A correlation in the Ising ferromagnet on the medial bow-tie lattice

The infinite medial bow-tie lattice has sites A to E in each cell (x,y). The bonds are A–B, A–C, A–D(0,−1), A–E(0,−1), B–C, B–C(−1,0), B–D, C–E, D–E, D–E(−1,0) and their translates, where a bare letter means cell 0. Each site has a spin + or −, and δᵢⱼ is 1 for equal spins and 0 otherwise. The Boltzmann weight has a factor 2^δᵢⱼ for each bond. Up to a shift of the energy's zero, that is H = −ΣJσᵢσⱼ with βJ = 0.347. Bound ⟨δᵢⱼ⟩ on sites A and D(0,−1), averaged over the lattice's symmetries, in any periodic Gibbs state.

Bounds are rounded outwards (lower ones down, upper ones up), and the gaps between them come from the printed numbers.

Averaging over lattice symmetries and reversing all spins keeps a state Gibbs. In a Gibbs state any finite set of free sites has Boltzmann probabilities given its boundary (the Dobrushin–Lanford–Ruelle equations), but the boundary's distribution is unknown. So any quantity's average lies between its least and greatest conditional mean, and terms that average to zero by symmetry may be added to it first. The tables give these conditional means, with one boundary state for each distinct row of means, and in each ⟨X⟩ is the wanted average.

Let site 0 = A be free, with the boundary 1 = B, 2 = C, 3 = D(0,−1), 4 = E(0,−1). Take X = (δ₀₁ + δ₀₂ + δ₀₃ + δ₀₄)/4.
boundary | odds +:− | X
++++ | 16:1 | 16/17
+++− | 4:1 | 13/20
++−− | 1:1 | 1/2
X is least at ++−−, so ⟨X⟩ ≥ 1/2. X is greatest at ++++, so ⟨X⟩ ≤ 16/17.

Let sites 0 = A and 1 = B be free, with the boundary 2 = C, 3 = D(0,−1), 4 = E(0,−1), 5 = C(−1,0), 6 = D. Take X = δ₀₁, Y = (δ₀₂ + δ₀₃ + δ₀₄)/3 and V = δ₀₂. By symmetry ⟨X⟩ = ⟨Y⟩ and ⟨X⟩ = ⟨V⟩.
boundary | odds ++:+−:−+:−− | X | Y | V | X − (5/8)(X − Y) + (6/11)(X − V) | X + (1/2)(X − Y) + (2/11)(X − V)
+++++ | 64:4:4:1 | 65/73 | 68/73 | 68/73 | 0.894 | 0.862
++++− | 16:4:1:1 | 17/22 | 10/11 | 10/11 | 0.784 | 0.680
+++−− | 16:16:1:4 | 20/37 | 32/37 | 32/37 | 461/814 | 0.319
++−++ | 16:1:4:1 | 17/22 | 13/22 | 17/22 | 0.659 | 19/22
++−+− | 4:1:1:1 | 5/7 | 4/7 | 5/7 | 0.625 | 0.786
++−−− | 4:4:1:4 | 8/13 | 7/13 | 8/13 | 0.567 | 0.654
+−−++ | 16:1:16:4 | 20/37 | 19/37 | 17/37 | 0.568 | 0.569
+−−+− | 4:1:4:4 | 8/13 | 7/13 | 5/13 | 0.693 | 0.696
+−−−− | 1:1:1:4 | 5/7 | 4/7 | 2/7 | 0.859 | 19/22
X − (5/8)(X − Y) + (6/11)(X − V) is least at +++−−, so ⟨X⟩ ≥ 461/814. X + (1/2)(X − Y) + (2/11)(X − V) is greatest at ++−++ and +−−−−, so ⟨X⟩ ≤ 19/22.

Using every such identity gives a linear program for the boundary states' probabilities. Each row below adds one set of free sites, which replaces any that it contains. Gaps are relative to |⟨δᵢⱼ⟩ − 1/2|, the distance from random states, which is 0.230 at the Monte Carlo estimate ⟨δᵢⱼ⟩ ≈ 0.730.
region added | unknowns | ⟨δᵢⱼ⟩ ≥ | ⟨δᵢⱼ⟩ ≤ | gap | time
each single site | 13 | 0.500 | 0.895 | 172% | 0.02 s
A, B | 16 | 0.567 | 0.863 | 129% | 0.01 s
B, C | 26 | 0.572 | 0.852 | 122% | 0.03 s
C(−1,0), B | 46 | 0.580 | 0.852 | 118% | 0.04 s
A, B, C | 40 | 0.580 | 0.852 | 118% | 0.02 s
D(0,−1), A, B | 60 | 0.607 | 0.834 | 99% | 0.04 s
B, C, D, E | 74 | 0.612 | 0.829 | 94% | 0.04 s
B(0,−1), C(0,−1), D(0,−1), E(0,−1), A | 76 | 0.631 | 0.821 | 83% | 0.04 s
A, B, C, D, E, A(0,1) | 84 | 0.631 | 0.820 | 82% | 0.05 s
B, C, D, E, B(1,0), C(1,0), D(1,0) | 192 | 0.642 | 0.812 | 74% | 0.3 s

In row 9, the range is [0.593, 0.857] from one region and its own symmetries alone, the same with identities between single sites and [0.631, 0.821] with those between pairs. With the weight 2^(δᵢⱼ) changed to w^(δᵢⱼ), row 9 gives [0.554, 0.570] at w = 5/4, [0.592, 0.650] at w = 3/2, [0.644, 0.965] at w = 3 and [0.626, 0.997] at w = 5.